A spin-6 Bose gas with collision energies 4, 0, 4, 7, 4, 1, 4: bounds for all particle numbers

N bosons of spin f = 6 share one spatial mode, so each has 13 states. With n_F the number of pairs of total spin F = 0, 2, 4, 6, 8, 10, 12,
H = 4 n₀ + 4 n₄ + 7 n₆ + 4 n₈ + n₁₀ + 4 n₁₂.
Bound the ground-state energy E_N for every N, and the energy per pair e = lim 2E_N/N².

Bounds are rounded outwards (lower ones down, upper ones up), and the certificate's constant and x_F terms down. Gaps and percentages come from the printed numbers.

The energy per pair is linear in the fractions x_F of pairs with each F, and any condensate bounds it from above. In one Zeeman state the x_F are squared Clebsch–Gordan coefficients, and the energies are about 4 for |6⟩, 2.565 for |5⟩, 3.245 for |4⟩, 4.181 for |3⟩, 3.893 for |2⟩, 3.265 for |1⟩ and 3.453 for |0⟩. The lowest has x = (0, 0, 0, 0, 0, 11/23, 12/23) and the energy 59/23. Among all superpositions of two Zeeman states, the following have the two lowest interior minima. The state √p |6⟩ + √(1 − p) |2⟩ has at most 4 p² + 3.89251 (1 − p)² + (1552/437) p(1 − p), which is at most 2.8604 at p = 0.488. The state √p |6⟩ + √(1 − p) |3⟩ has at most 4 p² + 4.18051 (1 − p)² + (76/23) p(1 − p), which is at most 2.8696 at p = 0.519. A search over all 13 amplitudes finds nothing below the best of these, so e ≤ 2.5653, with x ≈ (0, 0, 0, 0, 0, 0.478, 0.522).

For k = 1, …, 12, the rank-k multipole's square, N + 2 Σ R_k(F) n_F with the 6j symbol R_k(F) = 13{6 6 F; 6 6 k}, isn't negative. So G_k = Σ R_k(F) x_F ≥ −1/(N − 1), which tends to 0. Minimizing over the x_F under such conditions bounds e from below. Start from e ≥ 0 at x₂ = 1, and each time impose the violated one that gains most. Only the closest runners-up are named, and bounds come from the unrounded minima.
1. G₃ = (−308 x₀ − 184 x₂ + 19 x₄ + 140 x₆ + 58 x₈ − 132 x₁₀ + 121 x₁₂)/308 is −46/77 there. Imposing G₃ ≥ 0 gives e ≥ 2.4131, at x₂ = 121/305 and x₁₂ = 184/305. In its place, G₁₀ (which was −0.36) would give 0.9781, G₈ (which was −0.48) would give 0.7942 and G₁ (which was −0.93) would give 0.7500.
2. G₁₀ = (624036 x₀ − 222870 x₂ − 20976 x₄ + 254541 x₆ + 77694 x₈ + 4981 x₁₀ + 36 x₁₂)/624036 is −0.142 there. Imposing G₁₀ ≥ 0 gives e ≥ 2.5611, at x₂ ≈ 0.010, x₁₀ ≈ 0.466 and x₁₂ ≈ 0.524. In its place, G₈ (which was −0.19) would give 2.5282 and G₆ (which was −0.034) would give 2.4338.
All 12 now hold. As Σ x_F = 1,
4 x₀ + 4 x₄ + 7 x₆ + 4 x₈ + x₁₀ + 4 x₁₂ ≥ 2.56117 + 3.6623 G₃ + 1.0454 G₁₀ + 4.05573 x₀ + 1.24804 x₄ + 2.34773 x₆ + 0.61902 x₈,
so for every N, 2.56117 N(N − 1) − 4.7077 N ≤ 2E_N ≤ (59/23) N(N − 1). This certificate is rounded.

Unrounded, the best condensate has, for k ≤ 8, G₁ ≈ 0.60, G₂ ≈ 0.16, G₃ = 0, G₄ ≈ 0.092, G₅ ≈ 0.21, G₆ ≈ 0.21, G₇ ≈ 0.14, G₈ ≈ 0.061. With its energy rounded up to 2.5653, the excess of 0.00413 over 2.56117 comes from the certificate's terms (multiplier times value in the unrounded state), led by 1.0454·0.00385 for G₁₀ (97%). The other 3% is rounding.

Any q of the bosons have at least the q-particle ground energy, so that energy per pair also bounds e. It can be taken for the plain H, or after subtracting the best multiples of the G_k.
q | levels | e ≥, plain | e ≥, with G_k | gap | time
2 | 7 | 0.0000 | 2.5611 | 0.44% | 1 ms
3 | 25 | 1.6388 | 2.5647 | 0.063% | 0.1 s
4 | 86 | 1.6388 | 2.5647 | 0.063% | 0.2 s
6 | 676 | 2.2521 | 2.5652 | 0.011% | 0.5 s
Gaps are shares of 320/91 − 2.5653, the gain over the mean pair energy. So 2.5652 ≤ e ≤ 2.5653, with the lower bound from the row q = 6, whose own certificate isn't printed. With the energy capped at that upper bound, the linear program proves that the optimal condensate has x₀ ≤ 0.001 and a spin per boson, √(42 G₁), of 4.91 to 5.01.

At finite N, the bounds on E_N are:
N | ≥ (same certificate) | ≥ (linear program at this N) | ≤ (diagonalization) | ≤ (condensate)
4 | 5.9 | 6.6 | 9.9 | 15.4
5 | 13.8 | 14.4 | 21.7 | 25.7
6 | 24.2 | 24.8 | 33.8 | 38.5
8 | 52.8 | 53.3 | 65.6 | 71.9
9 | 71.0 | 71.4 | 85.4 | 92.4